Casimir bounds for a Heisenberg magnet in a field on a square with a triangular roof

Site i has spin sᵢ and spin vector Sᵢ (ħ = 1). Enclose the lowest eigenvalue E₀ of
  H = 2S₁·S₂ + 2S₁·S₄ + S₁·S₅ + S₂·S₃ + S₂·S₅ + S₃·S₄ − (5/2)Σᵢ Sᵢᶻ, with all spins 1/2

Bounds are rounded outwards (lower ones down, upper ones up). Percentages come from the rounded numbers as printed.

Giving each term its own lowest eigenvalue, E₀ ≥ −49/4. Larger blocks can do better, and the addition of angular momenta solves some of them.

If the spins of two groups of sites add up to p ≥ q, the scalar product of their spin vectors is at least −q(p + 1). Two groups of sites whose spins add up to p and q have, at total spin S, a scalar product of at least [S(S+1) − p(p+1) − q(q+1)]/2. When a block's field μ equals one of its allowed values of S, S(S+1)/2 − μS is least there. Allowing single bonds to take shares of the field, write H as the sum of the left sides in
  (1/2)(−S₃ᶻ) ≥ −1/4
  −S₅ᶻ ≥ −1/2
  (3/2)S₁·S₂ ≥ −(3/2)·(1/2)·(3/2) = −9/8
  (1/2)[S₁·S₂ − (S₁ + S₂)ᶻ] ≥ (1/2)[(2 − 2·(3/4))/2 − 1] = −3/8
  (1/2)S₁·S₄ ≥ −(1/2)·(1/2)·(3/2) = −3/8
  (3/2)[S₁·S₄ − (S₁ + S₄)ᶻ] ≥ (3/2)[(2 − 2·(3/4))/2 − 1] = −9/8
  (1/2)S₁·S₅ ≥ −3/8
  (1/2)[S₁·S₅ − (S₁ + S₅)ᶻ] ≥ −3/8
  S₂·S₃ − (S₂ + S₃)ᶻ ≥ (2 − 2·(3/4))/2 − 1 = −3/4
  S₂·S₅ − (S₂ + S₅)ᶻ ≥ −3/4
  S₃·S₄ − (S₃ + S₄)ᶻ ≥ −3/4
The shared terms add up: −1/2 − 1 − 1 = −5/2 for S₃ᶻ, S₂ᶻ; −1 − 1/2 − 1 = −5/2 for S₅ᶻ; 3/2 + 1/2 = 2 for S₁·S₂; −1/2 − 3/2 − 1/2 = −5/2 for S₁ᶻ; 1/2 + 3/2 = 2 for S₁·S₄; −3/2 − 1 = −5/2 for S₄ᶻ; 1/2 + 1/2 = 1 for S₁·S₅. So E₀ ≥ −27/4 = −6.75.

Allowing stars (a site with some of its neighbours), write H as the sum of the left sides in
  (9/10)[S₁·S₂ − (S₁ + S₂)ᶻ] ≥ (9/10)[(2 − 2·(3/4))/2 − 1] = −27/40
  (3/10)[S₁·S₄ − (S₁ + S₄)ᶻ] ≥ (3/10)[(2 − 2·(3/4))/2 − 1] = −9/40
  S₃·S₄ − (S₃ + S₄)ᶻ ≥ −3/4
  (19/30)S₁·(S₂ + S₄) ≥ −(19/30)·(1/2)·2 = −19/30
  (1/15)[S₁·(S₂ + S₄) − (3/2)(S₁ + S₂ + S₄)ᶻ] ≥ (1/15)[(15/4 − 3/4 − 2)/2 − 9/4] = −7/60
  (11/15)[S₁·(S₄ + S₅) − (3/2)(S₁ + S₄ + S₅)ᶻ] ≥ (11/15)[(15/4 − 3/4 − 2)/2 − 9/4] = −77/60
  (4/15)S₁·(S₂ + S₄ + S₅) ≥ −(4/15)·(1/2)·(5/2) = −1/3
  (1/15)[S₂·(S₁ + S₃) − (3/2)(S₁ + S₂ + S₃)ᶻ] ≥ −7/60
  (1/15)S₂·(S₁ + S₅) ≥ −(1/15)·(1/2)·2 = −1/15
  (14/15)[S₂·(S₃ + S₅) − (3/2)(S₂ + S₃ + S₅)ᶻ] ≥ (14/15)[(15/4 − 3/4 − 2)/2 − 9/4] = −49/30
Here 9/10 + 19/30 + 1/15 + 4/15 + 1/15 + 1/15 = 2 for S₁·S₂; −9/10 − 3/10 − (1/15)·(3/2) − (11/15)·(3/2) − (1/15)·(3/2) = −5/2 for S₁ᶻ; −9/10 − (1/15)·(3/2) − (1/15)·(3/2) − (14/15)·(3/2) = −5/2 for S₂ᶻ; 3/10 + 19/30 + 1/15 + 11/15 + 4/15 = 2 for S₁·S₄; −3/10 − 1 − (1/15)·(3/2) − (11/15)·(3/2) = −5/2 for S₄ᶻ; −1 − (1/15)·(3/2) − (14/15)·(3/2) = −5/2 for S₃ᶻ; 11/15 + 4/15 = 1 for S₁·S₅; −(11/15)·(3/2) − (14/15)·(3/2) = −5/2 for S₅ᶻ; 1/15 + 14/15 = 1 for S₂·S₃, S₂·S₅. So E₀ ≥ −35/6 ≥ −5.8334.

Over all pairs of a group with total spin S, Σ Sᵢ·Sⱼ = [S(S+1) − Σ sᵢ(sᵢ+1)]/2. Allowing fully connected groups, write H as the sum of the left sides in
  S₃·S₄ − (S₃ + S₄)ᶻ ≥ −3/4
  S₁·(S₂ + S₄) ≥ −(1/2)·2 = −1
  (1/3)[S₁·(S₂ + S₄) − (3/2)(S₁ + S₂ + S₄)ᶻ] ≥ (1/3)[(15/4 − 3/4 − 2)/2 − 9/4] = −7/12
  (2/3)[S₁·(S₄ + S₅) − (3/2)(S₁ + S₄ + S₅)ᶻ] ≥ (2/3)[(15/4 − 3/4 − 2)/2 − 9/4] = −7/6
  (1/3)[S₂·(S₁ + S₃) − (3/2)(S₁ + S₂ + S₃)ᶻ] ≥ −7/12
  (2/3)[S₂·(S₃ + S₅) − (3/2)(S₂ + S₃ + S₅)ᶻ] ≥ −7/6
  (1/3)[S₁·S₂ + S₁·S₅ + S₂·S₅ − (3/2)(S₁ + S₂ + S₅)ᶻ] ≥ (1/3)[(15/4 − 3·(3/4))/2 − 9/4] = −1/2
Here −1 − (1/3)·(3/2) − (2/3)·(3/2) = −5/2 for S₃ᶻ, S₄ᶻ; 1 + 1/3 + 1/3 + 1/3 = 2 for S₁·S₂; 1 + 1/3 + 2/3 = 2 for S₁·S₄; −(1/3)·(3/2) − (2/3)·(3/2) − (1/3)·(3/2) − (1/3)·(3/2) = −5/2 for S₁ᶻ; −(1/3)·(3/2) − (1/3)·(3/2) − (2/3)·(3/2) − (1/3)·(3/2) = −5/2 for S₂ᶻ; 2/3 + 1/3 = 1 for S₁·S₅, S₂·S₅; −(2/3)·(3/2) − (2/3)·(3/2) − (1/3)·(3/2) = −5/2 for S₅ᶻ; 1/3 + 2/3 = 1 for S₂·S₃. So E₀ ≥ −23/4 = −5.75. Allowing bipartite blocks (two groups with every bond between them) gains nothing.

For an upper bound, take the state with
  S₂ + S₄ (spin 1) and S₁ coupled to spin 1/2 up, with scalar product −1 and ⟨S₁ᶻ⟩ = −1/6, ⟨S₂ᶻ⟩ = ⟨S₄ᶻ⟩ = 1/3
  S₃ᶻ = S₅ᶻ = 1/2
In a group of sites at its largest spin p, Sᵢ acts as sᵢ/p times the group's spin, and an inner bond gives sᵢsⱼ. The moments follow from a rule: if spins p and q are coupled to total spin S with Sᶻ = S, the first has the mean z component [S(S+1) + p(p+1) − q(q+1)]/(2S + 2). A bond between separate factors of the state gives ⟨Sᵢᶻ⟩⟨Sⱼᶻ⟩. This gives ⟨H⟩ = 2·(−1/2) + 2·(−1/2) + (−1/6)·(1/2) + (1/3)·(1/2) + (1/3)·(1/2) + (1/2)·(1/3) − (5/2)·(3/2) = −16/3 ≤ −5.3333.

Hence −5.75 ≤ E₀ ≤ −5.3333, a gap of 7.8% of the trial energy's depth below the spectrum's mean (at 0). Numerically (uncertified) E₀ ≈ −5.4302, so the lower bound has 77% of the slack.